Carrying a lower bound's operators from one geometry to the next: 8 electrons in 6 orbitals of ammonia oxide with its N–O bond stretched to 2.70 Å

Ammonia oxide (H₃NO, SMILES [NH3+][O-]), with its N–O bond stretched from 1.35 to 2.70 Å. Its heavy atoms lie along y. Bond lengths in Å: N–H5 1.04. We keep 8 electrons in 6 localized RHF/6-31G orbitals, and freeze the other 10. Filled in the mean field: 1 = σ(N–H5), 2 = sp(N), 3 = px(O), 4 = pz(O). Empty: 5 = py(O), 6 = σ*(N–H5).

Let a_p and b_p remove an up and a down electron from orbital p, and E_pq = a_p†a_q + b_p†b_q. Then H = Σ h_pq E_pq + ½ Σ (pq|rs) (E_pq E_rs − δ_qr E_ps) is defined by these rounded integrals, with h_pq = h_qp and (pq|rs) = (qp|rs) = (rs|pq). Any others are set to zero. That can drop small repulsion integrals, apart from their mean field, which we add to h. With that and the rounding, this H is only a model of the active space. Energies are in millihartree.
h11 = −3218, h22 = −3095, h33 = −3533, h44 = −3534, h55 = −3568, h66 = −2228, h12 = −187, h13 = −2, h14 = 3, h15 = 27, h16 = −346, h25 = −56, h26 = −36, h46 = −5, h56 = 1
(11|11) = 739, (11|22) = 513, (11|33) = 175, (11|44) = 175, (11|55) = 192, (11|66) = 667, (22|22) = 706, (22|33) = 230, (22|44) = 230, (22|55) = 258, (22|66) = 487, (33|33) = 800, (33|44) = 720, (33|55) = 714, (33|66) = 170, (44|44) = 800, (44|55) = 714, (44|66) = 170, (55|55) = 786, (55|66) = 186, (66|66) = 658
(12|12) = 36, (16|16) = 172, (25|25) = 21, (26|26) = 29, (34|34) = 40, (35|35) = 39, (45|45) = 39
(11|12) = 20, (11|15) = 4, (11|16) = 43, (11|25) = −53, (11|26) = 31, (22|12) = 37, (22|15) = −3, (22|16) = 136, (22|25) = −70, (22|26) = 2, (33|12) = 7, (33|15) = −7, (33|16) = 14, (33|25) = 59, (33|26) = −3, (33|46) = 2, (33|56) = 3, (44|12) = 7, (44|15) = −7, (44|16) = 14, (44|25) = 59, (44|26) = −3, (44|46) = 2, (44|56) = 3, (55|12) = 9, (55|15) = −8, (55|16) = 20, (55|25) = 64, (55|26) = −3, (55|46) = 2, (55|56) = 3, (66|12) = 10, (66|15) = 4, (66|16) = 6, (66|25) = −50, (66|26) = 24
(12|15) = −6, (12|16) = 14, (12|25) = −4, (12|26) = 25, (12|56) = −5, (15|26) = −4, (16|25) = −21, (16|26) = −8, (16|56) = 3, (23|35) = 4, (24|45) = 4, (26|56) = −5

E₀ is the lowest energy of this finite-basis H for 8 electrons with total spin 0. ⟨H⟩ is linear in the moments γ_pq = ⟨E_pq⟩ and Γ(pq|rs) = ⟨E_pq E_rs⟩ − δ_qr γ_ps, the spin-free one- and two-electron reduced density matrices (RDMs). As H is real, we can take the state to be real, with γ_pq = γ_qp and Γ(pq|rs) = Γ(rs|pq) = Γ(qp|sr). Minimizing ⟨H⟩ over all values of the moments that meet a chosen set of necessary conditions is a semidefinite program, and gives a lower bound (the variational 2-RDM method, or bootstrap).

Our operators are the excitations E_pq, the triplet excitations M_pq = √6 b_p†a_q, the singlet pairs S_pq = b_q a_p + b_p a_q, the triplet pairs T_pq = √6 a_q a_p, the hole pairs S† and T†, and c_p = √2 a_p and c†. The square roots only clear fractions. Averaging a state over all directions of its spin leaves γ and Γ unchanged, so we always do so, for trial states too. Then γ and Γ determine the averages of our operators' products. Normal ordering gives
⟨E_pq†E_rs⟩ = δ_pr γ_qs + Γ(qp|rs)
⟨M_pq†M_rs⟩ = 3δ_pr γ_qs − Γ(qp|rs) − 2Γ(qs|rp)
⟨S_pq†S_rs⟩ = Γ(pr|qs) + Γ(ps|qr)
⟨T_pq†T_rs⟩ = Γ(pr|qs) − Γ(ps|qr)
For holes, add 2δ_pq w_rs + 2δ_rs w_pq − δ_ps w_rq − δ_rq w_ps to each Γ(pq|rs), where w = δ − γ.

The N-representability conditions that we impose are:
- Sum rules, two for the number of electrons and one for the total spin: Σ γ_pp = 8, Σ_r Γ(pq|rr) = 7γ_pq and Σ_r Γ(pr|rq) = −2γ_pq.
- Box bounds: 0 ≤ γ_pp ≤ 2, 0 ≤ Γ(pp|qq) ≤ 4, and any other γ is within ±1 and Γ within ±2.
- ⟨A†A⟩ ≥ 0 for each single operator A above.
- The square O†O has ⟨O†O⟩ ≥ 0 for every real combination O of the operators in a chosen basis, so that their moment matrix ⟨A†B⟩ is positive semidefinite. It has a block for each type of operator, and the constant 1 counts as type E. Complete blocks give the P (S, T), Q (S†, T†) and G (E, M) conditions.

This H is small enough to diagonalize, so we do that first. To make a trial state, we take the main kets of the exact lowest state, and optimize and round their amplitudes. This trial state, which we don't normalize, gives an upper bound. In its kets, pq creates the singlet pair a_p†b_q† + a_q†b_p†, and pp creates a_p†b_p†.
ψ = 500|11 22 33 44⟩ − 197|11 22 44 55⟩ − 181|11 22 33 55⟩ − 48|22 33 44 66⟩ + 19|22 44 55 66⟩ + 18|22 33 55 66⟩ − 9|11 33 44 66⟩ − 6|11 33 44 55⟩ − 6|12 33 44 66⟩ + 5|16 25 33 44⟩ + 4|11 44 55 66⟩ + 3|11 33 55 66⟩ + 3|16 22 44 55⟩ − 2|12 33 44 56⟩ + 2|12 33 55 66⟩ + 2|12 44 55 66⟩ − 2|16 22 33 44⟩ + 2|16 22 33 55⟩
Its energy is U ≈ −15743.066, and its correlation energy, counted from its first ket, is 48. The orbitals hold 1.98, 2.00, 1.76, 1.80, 0.45 and 0.02 electrons, each rounded separately. By the gap we mean U minus the lower bound, and by a gain or loss a rise or fall of the lower bound. We also solve with complete blocks beforehand, and use that bound and E₀ to judge our progress and decide when to stop.

We start from 93 operators, and add 4 by a quick search that, after each solve, takes the candidate with the highest estimated gain per operator. That gives this basis:
Complete blocks: c, c†
Block E: all but E12, E13, E21, E24, E26, E31, E34, E35, E36, E42, E43, E52, E53, E62 and E63
Block M: all but M13, M21, M24, M25, M31, M34, M35, M36, M42, M43, M52, M53, M62 and M63
Block S: all but S12, S13, S24, S25, S26, S34, S35 and S36
Block S†: all but S12†, S13†, S24†, S26†, S34†, S35† and S36†
Block T: T14, T15, T16, T23, T45, T46, T56
Block T†: T14†, T15†, T16†, T23†, T45†, T46†, T56†
The bound is then −15781.0.

At each step we look for single operators or small groups that would rule out the current minimizer, and shortlist them, mainly by cheap estimates that use ψ. We try each candidate by solving again, and keep the one that raises the bound most per operator. Those that we show or work through are picked afterwards: the winner, and a sample that favours large gains and violations. Choices are made before rounding, and ties or very near ties are broken arbitrarily. Gains, losses and computed bounds follow from the rounded gaps, so a very small gain or loss shows as zero. Moments, matrix entries, weights and other diagnostics are each rounded from unrounded values, so they can disagree in the last digits, or show as zero when small. Numbers are computed in floating point unless they are called proved. Proved bounds are rounded outwards, and the windows between them come from the printed numbers, as do percentages. By the minimizer we mean the optimal moments, taken near their analytic centre if they aren't unique.

In tables, O combines the new operators, and perhaps some already in the basis, so that its square has a negative average at the minimizer.

Steps 1 to 3, showing only what we keep:
step | gap | add | O | ⟨O†O⟩ | in ψ | gain
1 | 37.9 | E12 | E12 − 0.5 E65 + 0.2 E61 | −0.24 | 0.21 | 21.1
2 | 16.80 | E26 | E26 − 0.6 E56 + 0.1 E11 | −0.15 | 0.046 | 5.40
3 | 11.40 | E52 | E16 − 0.3 E32 − 0.3 E52 | −0.067 | 0.16 | 6.59

The dual solution is a certificate: it writes ⟨H⟩ as the bound plus nonnegative terms, such as weighted squares. A term's slack is its value in ψ, so the slacks add up to the gap and show where the bound, or ψ, falls short. In a tight certificate, an operator's square can therefore have a large weight only if the operator nearly annihilates ψ. A certificate's split into squares isn't unique, so squares that we quote in different places can come from different splits. If a square averages to −v at the minimizer, forcing it up to zero should raise the bound by about kv²/2, where k is its stiffness. A new operator often gains more than that, since it allows other squares too. One extra solve gives the stiffness of every square: 1/k = gᵀ(∇²Φ)⁻¹g, where g is the gradient of that average with respect to the independent moments, and Φ = −μ Σ log det is the interior-point solver's barrier, summed over the blocks and scalar inequalities, at the central path's point with μ = gap/200. These estimates can be a poor guide, so we leave them out at steps where box bounds account for much of the gap, and out of a step's table, or its set of worked examples, if that has an estimate far above the gap.

Step 4. The gap is 4.81. We try 25 candidates, and show 6.
Terms with most slack, taking at most one from each block: the square of E33 + E44 − 0.99 E16 − 5.75 + … with weight 78 has 1.8; the square of M16 + 0.49 M12 − 0.38 M11 + 0.34 M22 + … with weight 36 has 0.6.
The off-diagonal moments that lower the minimizer's energy most, relative to ψ, are γ12 = 0.014 (0.003 in ψ; coefficient −374 in ⟨H⟩, counting every term with this moment), Γ(16|22) = −0.033 (−0.022 in ψ; coefficient 272 in ⟨H⟩) and Γ(11|26) = −0.04 (0.00 in ψ; coefficient 62 in ⟨H⟩).
add | lowest eigenvector of the enlarged matrix | eigenvalue −v | eigenvector's square in ψ | k | kv²/2 | gain
E21 | 0.7 E21 + 0.5 E16 − 0.4 E56 − 0.3 E23 + … | −0.089 | 0.0034 | 170 | 0.67 | 1.77
E36 | 0.8 E36 + 0.4 E16 − 0.3 E46 + 0.2 E11 + … | −0.14 | 0.023 | 0.016 | <0.01 | 0.00
M36 | 0.7 M36 + 0.4 M66 + 0.3 M16 − 0.3 M33 + … | −0.35 | 0.006 | 0.0018 | <0.01 | 0.00
S26† | 0.7 S26† + 0.7 S11† − 0.2 S15† + 0.09 S46† + … | −0.13 | 0.003 | 24 | 0.20 | 1.13
T36 | 0.7 T36 − 0.5 T16 + 0.4 T46 + 0.2 T56 + … | −0.23 | 0.037 | 0.0086 | <0.01 | 0.00
T13† | 0.7 T13† + 0.6 T16† − 0.3 T14† − 0.2 T15† + … | −0.13 | 0.007 | 0.0089 | <0.01 | 0.00
We keep E21, which moves an electron from σ(N–H5) to sp(N). Since E21 puts an electron into the nearly full sp(N), it nearly annihilates ψ, and its square averages to only 0.0019 there. The new certificate has E21 in the square of E33 + E55 − 0.81 E21 − 0.21 E16 − 2.59 + …, with weight 79, and its cross terms with E21 supply 27 of the coefficient 28 of Γ(12|16) in ⟨H⟩.

Step 5. The gap is 3.04. We try 26 candidates, and show 10.
(a) The minimizer has γ13 = 0.034 (0.000 in ψ; coefficient −4 in ⟨H⟩) and Γ(12|23) = −0.027 (0.000 in ψ; coefficient 0 in ⟨H⟩). For A = S12† and B = S23†,
⟨A†A⟩ = 2 − γ11 − γ22 + Γ(11|22) + Γ(12|21) = 0
⟨A†B⟩ = −γ13 + Γ(12|23) + Γ(13|22) = −0.024, ⟨B†B⟩ = 2 − γ22 − γ33 + Γ(22|33) + Γ(23|32) = 0.011
So O = A + 0.8B has ⟨O†O⟩ = −0.031, against 0.0011 in ψ.
Adding S12† would give the enlarged matrix the lowest eigenvalue −0.044, whose eigenvector's square has stiffness 0.028, which suggests a gain of less than 0.01. It gains 1.24.
(b) The minimizer has γ13 = 0.034 (0.000 in ψ; coefficient −4 in ⟨H⟩) and Γ(16|42) = 0.04 (0.00 in ψ; coefficient 0 in ⟨H⟩). For A = M21, B = M46 and C = M23,
⟨A†A⟩ = 3γ11 − 2Γ(11|22) − Γ(12|21) = 0.03
⟨A†B⟩ = −Γ(12|46) − 2Γ(16|42) = −0.08, ⟨B†B⟩ = 3γ66 − 2Γ(44|66) − Γ(46|64) = 0.03
⟨A†C⟩ = 3γ13 − Γ(12|23) − 2Γ(13|22) = 0.06, ⟨B†C⟩ = −Γ(23|64) − 2Γ(24|63) = 0.00, ⟨C†C⟩ = 3γ33 − 2Γ(22|33) − Γ(23|32) = 0.02
So O = A + 0.8B − 0.7C has ⟨O†O⟩ = −0.15, against 0.009 in ψ.
Adding M21 would give eigenvalue −0.085 and stiffness 1.4, so we expect 0.01. It gains 0.35.
Gains from other candidates: E62 → 0.88; M13 → 0.00; M36 → 0.00; M62 → 0.60; S12 → 0.36; T36 → 0.00; T13† → 0.00; T26† → 0.01.
We keep S12†, which puts a singlet pair into σ(N–H5) and sp(N). Since S12† puts an electron into the nearly full sp(N), it nearly annihilates ψ, and its square averages to only 0.0010 there. The new certificate has S12† in the square of S12† − 0.32 S11† + 0.13 S22† − 0.04 S56† + …, with weight 99, and its cross terms with S12† supply −7.1 of the coefficient −8 of Γ(15|26) in ⟨H⟩.

With 5 operators added, the gap is 1.797. We stop here, and accept this gap against the 0.657 that complete blocks would leave. We try removing each operator in turn, and drop 51 that add little. We keep these, with a gap of 1.939:
Block E: all but E13, E22, E24, E31, E34, E35, E36, E42, E43, E51, E53, E62 and E63
Block M: M11, M12, M15, M16, M22, M23, M26, M32, M45, M54, M55, M56, M61, M65, M66
Block S†: all but S13†, S14†, S24†, S26†, S34†, S35†, S36†, S45† and S46†

The sum-of-squares certificate for the conditions that we chose, rounded to rational numbers and verified in exact arithmetic, proves E₀ ≥ −15745.006. These are some of its main squares:
weight | operator | slack
462 | E16 − 0.23 E33 − 0.23 E44 + 1.13 + … | 0.28
161 | E55 + 0.99 E33 + 0.99 E44 − 2.4 + … | 0.39
91 | M16 + 0.31 M66 + 0.18 M26 + 0.16 M11 + … | 0.06
16 | S44† + 0.63 S33† + 0.61 S55† + 0.13 S25† + … | 0.002
The sum E33 + E44 + E55 counts the electrons in px(O), pz(O) and py(O) together, and that number fluctuates much less than its parts: its variance is 0.0009 in ψ, against 0.69 for E55 alone.
To see why S44† and S55† go together, note that S44†|11 22 33 55⟩ = S55†|11 22 33 44⟩. These kets have amplitudes −181 and 500 in ψ, so they cancel in S44† + 0.36 S55†. Its square averages to 0.0001 in ψ, against 0.41 for S44† alone.

With the trial state, we have proved −15745.006 ≤ E₀ ≤ −15743.066, a window of 1.940, or 4.0% of ψ's correlation energy. Our earlier diagonalization gave E₀ ≈ −15743.188, so the lower bound is off by 1.818 and the upper by 0.122.

The next geometry: 8 electrons in 6 orbitals of ammonia oxide with its N–O bond stretched to 2.25 Å. We number each geometry's orbitals to match the last as well as we can, by their names, integrals and mean-field density, and carry each operator over by those numbers. H now has these integrals:
h11 = −3338, h22 = −3347, h33 = −3664, h44 = −3665, h55 = −3701, h66 = −2333, h12 = −199, h13 = −5, h14 = 5, h15 = 55, h16 = −363, h25 = −126, h26 = −32, h36 = 9, h46 = −15, h56 = 20
(11|11) = 741, (11|22) = 504, (11|33) = 204, (11|44) = 205, (11|55) = 243, (11|66) = 667, (22|22) = 689, (22|33) = 294, (22|44) = 294, (22|55) = 352, (22|66) = 477, (33|33) = 793, (33|44) = 714, (33|55) = 696, (33|66) = 197, (44|44) = 793, (44|55) = 696, (44|66) = 198, (55|55) = 757, (55|66) = 233, (66|66) = 658
(12|12) = 34, (15|15) = 4, (16|16) = 173, (23|23) = 3, (24|24) = 3, (25|25) = 60, (26|26) = 27, (34|34) = 40, (35|35) = 38, (45|45) = 38, (56|56) = 3
(11|12) = 23, (11|14) = 3, (11|15) = 6, (11|16) = 44, (11|25) = −86, (11|26) = 30, (11|56) = −3, (22|12) = 35, (22|15) = −6, (22|16) = 132, (22|25) = −101, (33|12) = 8, (33|15) = −14, (33|16) = 20, (33|25) = 102, (33|26) = −3, (33|36) = −3, (33|46) = 5, (44|12) = 8, (44|15) = −14, (44|16) = 20, (44|25) = 102, (44|26) = −4, (44|36) = −3, (44|46) = 6, (55|12) = 10, (55|15) = −15, (55|16) = 35, (55|25) = 99, (55|26) = −3, (55|36) = −3, (55|46) = 4, (55|56) = 3, (66|12) = 13, (66|14) = 3, (66|15) = 6, (66|16) = 4, (66|25) = −81, (66|26) = 23, (66|46) = −3
(12|15) = −11, (12|16) = 13, (12|25) = −6, (12|26) = 24, (12|56) = −8, (15|25) = −3, (15|26) = −7, (15|56) = 3, (16|25) = −35, (16|26) = −7, (16|56) = 5, (23|35) = 9, (24|45) = 9, (26|56) = −9

As before, we first diagonalize H, solve with complete blocks, and make a trial state:
ψ = 200|11 22 33 44⟩ − 52|11 22 33 55⟩ − 49|11 22 44 55⟩ − 19|22 33 44 66⟩ − 8|11 33 44 55⟩ + 5|22 33 55 66⟩ + 5|22 44 55 66⟩ − 3|11 33 44 66⟩ + 3|16 25 33 44⟩ − 2|12 33 44 66⟩ − |12 33 44 56⟩ + |16 22 33 55⟩ − |16 33 44 55⟩
Its energy is U ≈ −16353.146, and its correlation energy, counted from its first ket, is 41. The orbitals hold 1.98, 2.00, 1.89, 1.88, 0.23 and 0.02 electrons.

With the same 51 operators, the bound is −16388.8 and the gap is 35.7. This is what removing some of them would lose, for the last H and for this one:
operator | loss before | loss now
E32 | 0.043 | 0.0
M22 | 0.175 | 1.3
M23 | 0.100 | 7.3
M56 | 0.141 | 0.1
S16† | 0.281 | 0.3
S55† | 90.0 | 96.0
S56† | 16.22 | 28.5

Step 1. The gap is 35.7. We try 29 candidates, and show 8.
(a) The minimizer has Γ(36|66) = −2 (0.00 in ψ; coefficient 0 in ⟨H⟩), γ66 = 0.03, Γ(33|66) = 0.05, Γ(36|63) = −0.03 and Γ(66|66) = 0.03. For O = M36 − M66,
⟨O†O⟩ = [3γ66 − 2Γ(33|66) − Γ(36|63)] + [3γ66 − 3Γ(66|66)] + 6Γ(36|66) = 0.02 + 0.00 − 12.00 = −11.98, against less than 0.1 in ψ.
Adding M36 would constrain Γ(11|36), Γ(36|66) and Γ(36|55), whose box-bound terms have slack 7.2 + 7.2 + 4.8 = 19.2. It gains 8.8.
(b) The minimizer has Γ(11|36) = −2 (0.00 in ψ; coefficient 0 in ⟨H⟩) and Γ(33|36) = 2 (0.00 in ψ; coefficient −6 in ⟨H⟩). For A = E36, B = E11 and C = E33,
⟨A†A⟩ = γ66 + Γ(36|63) = 0
⟨A†B⟩ = Γ(11|36) = −2, ⟨B†B⟩ = γ11 + Γ(11|11) = 3.95
⟨A†C⟩ = γ36 + Γ(33|36) = 2.40, ⟨B†C⟩ = Γ(11|33) = 3.73, ⟨C†C⟩ = γ33 + Γ(33|33) = 3.77
So O = A + 0.7B − 0.7C has ⟨O†O⟩ = −6.0, against 0.12 in ψ.
Adding E36 would constrain Γ(11|36), Γ(36|66), Γ(33|36), Γ(36|44) and Γ(36|55), whose box-bound terms have slack 7.2 + 7.2 + 4.8 + 4.8 + 4.8 = 28.8. It gains 28.9.
(c) The minimizer has γ33 = 1.89 and γ36 = 0.40. For O = S36† + 0.7 S66†,
⟨O†O⟩ = [2 − γ33 − γ66 + Γ(33|66) + Γ(36|63)] + 0.49[4 − 4γ66 + 2Γ(66|66)] + 1.4[2Γ(36|66) − 2γ36] = 0.10 + 1.93 − 6.72 = −4.69, against 2.0 in ψ.
Adding S36† would constrain Γ(36|66) and Γ(33|36), whose box-bound terms have slack 7.2 + 4.8 = 12.0. It gains 11.6.
Gains from other candidates: E13 → 0.0; E63 → 22.5; M31 → 0.9; M63 → 12.4; S33 and S36 → 4.5.
We keep E36, which moves an electron from σ*(N–H5) to px(O).

With 1 operator added, the gap is 6.84. We stop here, and accept this gap against the 3.00 that complete blocks would leave. We try removing each operator in turn, and drop 9 that add little. We keep these, with a gap of 7.23:
Block E: all but E13, E22, E24, E31, E32, E34, E35, E42, E43, E45, E51, E53, E54, E62, E63 and E64
Block M: M11, M12, M16, M22, M26, M32, M55, M61, M65, M66
Block S†: all but S13†, S14†, S24†, S26†, S34†, S35†, S36†, S45† and S46†

The sum-of-squares certificate for the conditions that we chose, rounded to rational numbers and verified in exact arithmetic, proves E₀ ≥ −16360.38. These are some of its main squares:
weight | operator | slack
433 | E16 − 0.21 E44 − 0.21 E33 + 0.93 + … | 0.6
159 | E44 + E33 + 0.97 E55 − 2.59 + … | 1.7
100 | M16 + 0.38 M66 + 0.31 M11 − 0.17 M12 + … | 0.2
26 | S33† + 0.38 S44† + 0.36 S55† + 0.18 S25† + … | 0.04
The sum E33 + E44 + E55 counts the electrons in px(O), pz(O) and py(O) together, and that number fluctuates much less than its parts: its variance is 0.0069 in ψ, against 0.22 for E44 alone.

With the trial state, we have proved −16360.38 ≤ E₀ ≤ −16353.14, a window of 7.24, or 18% of ψ's correlation energy. Our earlier diagonalization gave E₀ ≈ −16353.72, so the lower bound is off by 6.66 and the upper by 0.58.

The next geometry: 8 electrons in 6 orbitals of ammonia oxide with its N–O bond stretched to 1.85 Å. The orbitals are now 1 = σ(N–H5), 2 = σ(N–O), 3 = px(O), 4 = pz(O), 5 = σ*(N–O), 6 = σ*(N–H5). H now has these integrals:
h11 = −3484, h22 = −3745, h33 = −3820, h44 = −3822, h55 = −3827, h66 = −2459, h12 = −208, h13 = −11, h14 = 13, h15 = −96, h16 = −386, h24 = 9, h25 = 211, h26 = −47, h36 = 23, h46 = −26, h56 = −17
(11|11) = 744, (11|22) = 493, (11|33) = 239, (11|44) = 240, (11|55) = 314, (11|66) = 667, (22|22) = 677, (22|33) = 382, (22|44) = 382, (22|55) = 482, (22|66) = 462, (33|33) = 780, (33|44) = 703, (33|55) = 666, (33|66) = 229, (44|44) = 780, (44|55) = 666, (44|66) = 230, (55|55) = 722, (55|66) = 297, (66|66) = 658
(12|12) = 32, (15|15) = 10, (16|16) = 173, (23|23) = 8, (24|24) = 8, (25|25) = 121, (26|26) = 25, (34|34) = 39, (35|35) = 35, (45|45) = 35, (56|56) = 7
(11|12) = 31, (11|14) = 6, (11|15) = −6, (11|16) = 46, (11|24) = −5, (11|25) = 113, (11|26) = 29, (11|46) = −7, (22|12) = 31, (22|15) = 12, (22|16) = 127, (22|25) = 106, (33|12) = 5, (33|15) = 22, (33|16) = 27, (33|25) = −140, (33|36) = −8, (33|46) = 13, (44|12) = 5, (44|15) = 22, (44|16) = 27, (44|25) = −140, (44|36) = −7, (44|46) = 15, (55|12) = 10, (55|15) = 22, (55|16) = 60, (55|25) = −108, (55|36) = −6, (55|46) = 10, (66|12) = 20, (66|14) = 6, (66|15) = −8, (66|25) = 105, (66|26) = 22, (66|36) = 5, (66|46) = −8
(12|15) = 15, (12|16) = 11, (12|25) = 10, (12|26) = 24, (12|56) = 12, (15|25) = −7, (15|26) = 11, (15|56) = 7, (16|25) = 48, (16|26) = −5, (16|56) = −7, (23|35) = −15, (24|45) = −15, (25|46) = −5, (26|56) = 13

As before, we first diagonalize H, solve with complete blocks, and make a trial state:
ψ = 200|11 22 33 44⟩ − 22|11 22 33 55⟩ − 22|11 22 44 55⟩ − 19|11 33 44 55⟩ − 19|22 33 44 66⟩ − 6|11 25 33 44⟩ − 3|11 33 44 66⟩ − 3|16 25 33 44⟩ − 2|12 33 44 55⟩ + 2|12 33 44 56⟩ − 2|12 33 44 66⟩ + 2|22 33 55 66⟩ + 2|22 44 55 66⟩ + 2|33 44 55 66⟩ − |16 33 44 55⟩
Its energy is U ≈ −17219.292, and its correlation energy, counted from its first ket, is 40. The orbitals hold 1.98, 1.98, 1.98, 1.98, 0.07 and 0.02 electrons, each rounded separately.

With the same 43 operators, the bound is −17253.0 and the gap is 33.7. This is what removing some of them would lose, for the last H and for this one:
operator | loss before | loss now
E11 | 23.3 | 64.7
E44 | 775 | 654
E52 | 10.29 | 33.9
M61 | 1.42 | 1.2
S15† | 0.50 | 0.5
S23† | 9.46 | 21.0
S56† | 28.5 | 44.2

Step 1. The gap is 33.7. We try 30 candidates, and show 9.
Terms with most slack: 10(2 − Γ(11|24)) has 20; the square of E25 − E33 − 0.99 E44 + 2.88 + … with weight 138 has 5.
Off the diagonal, the energy is lowered most by Γ(11|24) = 2 (0.00 in ψ; coefficient −10 in ⟨H⟩), Γ(11|25) = −0.18 (−0.10 in ψ; coefficient 226 in ⟨H⟩), γ25 = −0.09 (−0.05 in ψ; coefficient 422 in ⟨H⟩) and Γ(22|25) = −0.10 (−0.06 in ψ; coefficient 212 in ⟨H⟩).
add | O | ⟨O†O⟩ | in ψ | gain
E24 | E24 − 0.8 E11 + 0.6 E33 | −3.7 | 0.22 | 20.1
E42 | E42 − 0.8 E11 + 0.6 E33 | −3.7 | 0.22 | 20.1
E43 | E23 − E43 | −0.56 | 0.045 | 0.0
M14 | M12 + M14 | −8.2 | 0.11 | 20.1
M21, M41 | M21 + M41 | −7.8 | 0.13 | 20.4
M42 | M11 + M42 | −4.0 | 0.08 | 19.6
S14† | S12† − S14† | −4.1 | <0.01 | 20.1
S34† | S23† + S34† | −0.40 | 0 | 0.0
T12†, T14† | T12† − T14† | −4.2 | <0.01 | 20.3
We keep E24, which moves an electron from pz(O) to σ(N–O).

Step 2. The gap is 13.57. We try 31 candidates, and show 9.
(a) The minimizer has Γ(22|25) = −0.10 (−0.06 in ψ; coefficient 212 in ⟨H⟩) and Γ(22|55) = 0.14 (0.10 in ψ). For A = M22, B = M25, C = M55 and D = M32,
⟨A†A⟩ = 3γ22 − 3Γ(22|22) = 0.04
⟨A†B⟩ = 3γ25 − 3Γ(22|25) = 0.037, ⟨B†B⟩ = 3γ55 − 2Γ(22|55) − Γ(25|52) = 0.10
⟨A†C⟩ = −Γ(22|55) − 2Γ(25|52) = −0.045, ⟨B†C⟩ = −3Γ(25|55) = 0.061, ⟨C†C⟩ = 3γ55 − 3Γ(55|55) = 0.07
⟨A†D⟩ = −3Γ(22|23) = 0.033, ⟨B†D⟩ = −3Γ(23|25) = −0.078, ⟨C†D⟩ = −Γ(23|55) − 2Γ(25|53) = −0.01, ⟨D†D⟩ = 3γ22 − 2Γ(22|33) − Γ(23|32) = 0.08
So O = A − 0.9B + 0.8C − 0.7D has ⟨O†O⟩ = −0.15, against 0.075 in ψ.
Adding M25 would give eigenvalue −0.067 and stiffness 2.6, so we expect 0.01. It gains 1.09.
(b) The minimizer has Γ(13|66) = 0.082 (0.00 in ψ; coefficient 0 in ⟨H⟩), γ66 = 0.043, Γ(11|66) = 0.03, Γ(16|61) = −0.01, Γ(16|63) = 0.00, Γ(33|66) = 0.07 and Γ(36|63) = −0.04. For O = M36 + 0.9 M16,
⟨O†O⟩ = [3γ66 − 2Γ(33|66) − Γ(36|63)] + 0.81[3γ66 − 2Γ(11|66) − Γ(16|61)] − 1.8[2Γ(13|66) + Γ(16|63)] = 0.03 + 0.06 − 0.30 = −0.21, against 0.045 in ψ.
Adding M36 would give eigenvalue −0.15 and stiffness 0.012, so we expect less than 0.01. It gains 0.03. The new minimizer satisfies this square mainly by moving Γ(13|66) from 0.082 to 0.001.
(c) The minimizer has γ13 = 0.04 (0.00 in ψ; coefficient −22 in ⟨H⟩). For A = T23† and B = T12†,
⟨A†A⟩ = 6 − 3γ22 − 3γ33 + Γ(22|33) − Γ(23|32) = 0.00
⟨A†B⟩ = 3γ13 + Γ(12|23) − Γ(13|22) = 0.11, ⟨B†B⟩ = 6 − 3γ11 − 3γ22 + Γ(11|22) − Γ(12|21) = 0.03
So O = A − 0.9B has ⟨O†O⟩ = −0.17, against 0.002 in ψ.
Adding T12† and T23† would give eigenvalue −0.093 and stiffness 130, so we expect 0.56. They gain 0.32.
Gains from other candidates: M14 → 0.17; M21 → 0.56; M23 → 0.26; M56 → 0.40; S26† → 0.57; c1† and c3† → 0.25.
We keep M25, which moves an electron from σ*(N–O) to σ(N–O) and flips its spin. The new certificate has M25 in the square of M22 + 0.55 M11 + 0.54 M55 − 0.31 M25 + …, with weight 49, and its cross terms with M25 supply 92 of the coefficient 212 of Γ(22|25) in ⟨H⟩.

Step 3. The gap is 12.48. We try 30 candidates, and show 10.
Slack in each block or other part of the certificate, leaving out any that rounds to zero: single operators 0.4, E 8.1, M 1.5, S† 2.5.
Terms with most slack: the square of E25 − 0.96 E44 − 0.95 E33 + 2.35 + … with weight 118 has 4.3; the square of S22† − 0.93 S12† + 0.3 S25† + 0.26 S11† + … with weight 62 has 1.9.
(a) The minimizer has γ13 = 0.05 (0.00 in ψ; coefficient −22 in ⟨H⟩). For A = T23† and B = T12†,
⟨A†A⟩ = 6 − 3γ22 − 3γ33 + Γ(22|33) − Γ(23|32) = 0
⟨A†B⟩ = 3γ13 + Γ(12|23) − Γ(13|22) = 0.12, ⟨B†B⟩ = 6 − 3γ11 − 3γ22 + Γ(11|22) − Γ(12|21) = 0.03
So O = A − 0.9B has ⟨O†O⟩ = −0.19, against 0.002 in ψ.
Adding T12† and T23† would give eigenvalue −0.10 and stiffness 130, so we expect 0.65. They gain 0.40.
(b) The minimizer has γ13 = 0.046 (0.00 in ψ; coefficient −22 in ⟨H⟩), γ11 = 1.973, γ33 = 1.966, Γ(11|11) = 1.969, Γ(11|13) = 0.020, Γ(11|33) = 3.891 and Γ(13|31) = −1.95. For O = M11 − 0.7 M13,
⟨O†O⟩ = [3γ11 − 3Γ(11|11)] + 0.49[3γ33 − 2Γ(11|33) − Γ(13|31)] − 1.4[3γ13 − 3Γ(11|13)] = 0.012 + 0.032 − 0.109 = −0.065, against 0.036 in ψ.
Adding M13 would give eigenvalue −0.079 and stiffness 0.0091, so we expect less than 0.01. It gains 0.06. The new minimizer satisfies this square mainly by moving Γ(11|13) from 0.020 to 0.044.
(c) The minimizer has Γ(55|66) = 0.07 (0.00 in ψ) and Γ(25|25) = −0.25 (−0.18 in ψ; coefficient 121 in ⟨H⟩). For A = M25, B = M55, C = M66 and D = M52,
⟨A†A⟩ = 3γ55 − 2Γ(22|55) − Γ(25|52) = 0.119
⟨A†B⟩ = −3Γ(25|55) = 0.007, ⟨B†B⟩ = 3γ55 − 3Γ(55|55) = 0.043
⟨A†C⟩ = −Γ(25|66) − 2Γ(26|65) = 0.026, ⟨B†C⟩ = −Γ(55|66) − 2Γ(56|65) = −0.028, ⟨C†C⟩ = 3γ66 − 3Γ(66|66) = 0.04
⟨A†D⟩ = −3Γ(25|25) = 0.76, ⟨B†D⟩ = 3γ25 − 3Γ(25|55) = −0.24, ⟨C†D⟩ = −Γ(25|66) − 2Γ(26|65) = 0.03, ⟨D†D⟩ = 3γ22 − 2Γ(22|55) − Γ(25|52) = 5.66
So O = A − 0.9B − 0.7C − 0.2D has ⟨O†O⟩ = −0.066, against 0.042 in ψ.
Adding M52 would give eigenvalue −0.053 and stiffness 200, so we expect 0.28. It gains 1.34.
Gains from other candidates: E51 → 0.25; E62 → 0.66; M33 → 0.28; M36 → 0.03; M56 → 0.53; S26 and S46 → 0.07; c1† and c3† → 0.32.
We keep M52, which moves an electron from σ(N–O) to σ*(N–O) and flips its spin. Note that M25|11 33 44 55⟩ = −M52|11 22 33 44⟩. These kets have amplitudes −19 and 200 in ψ, so they cancel in M25 − 0.095 M52. Its square averages to 0.0014 in ψ, against 0.054 for M25 alone. The new certificate has M52 in the square of M25 + 0.92 M16 − 0.74 M55 − 0.19 M52 + …, with weight 13, and its cross terms with M52 supply 8.6 of the coefficient 22 of Γ(15|26) in ⟨H⟩.

With 3 operators added, the gap is 11.14. We stop here, and accept this gap against the 4.36 that complete blocks would leave. We try removing each operator in turn, and drop M65, which adds little. The gap is then 11.19.

The sum-of-squares certificate for the conditions that we chose, rounded to rational numbers and verified in exact arithmetic, proves E₀ ≥ −17230.49. These are some of its main squares:
weight | operator | slack
367 | E16 − 0.22 E33 − 0.22 E44 + 0.99 + … | 1.0
199 | E11 + 0.95 E66 + 0.53 E25 − 0.52 E55 + … | 2.6
144 | S22† + 0.43 S25† + 0.11 S55† + 0.1 S11† + … | 0.7
118 | M16 + 0.27 M66 + 0.26 M11 − 0.14 M12 + … | 0.2
The sum E11 + E66 counts the electrons in σ(N–H5) and σ*(N–H5) together, and that number fluctuates much less than its parts: its variance is 0.0012 in ψ, against 0.037 for E11 alone.

With the trial state, we have proved −17230.49 ≤ E₀ ≤ −17219.29, a window of 11.20, or 28% of ψ's correlation energy. Our earlier diagonalization gave E₀ ≈ −17219.83, so the lower bound is off by 10.66 and the upper by 0.54.

Here is a summary, with the gap that each H has if we give it the final basis, or complete blocks:
N–O in Å | gap at first | added | dropped | kept | gap then | with the final basis | with complete blocks
2.7 | 37.9 | 5 | 51 | 51 | 1.939 | 2.421 | 0.657
2.25 | 35.7 | 1 | 9 | 43 | 7.23 | 6.26 | 3.00
1.85 | 33.7 | 3 | 1 | 45 | 11.19 | 11.19 | 4.36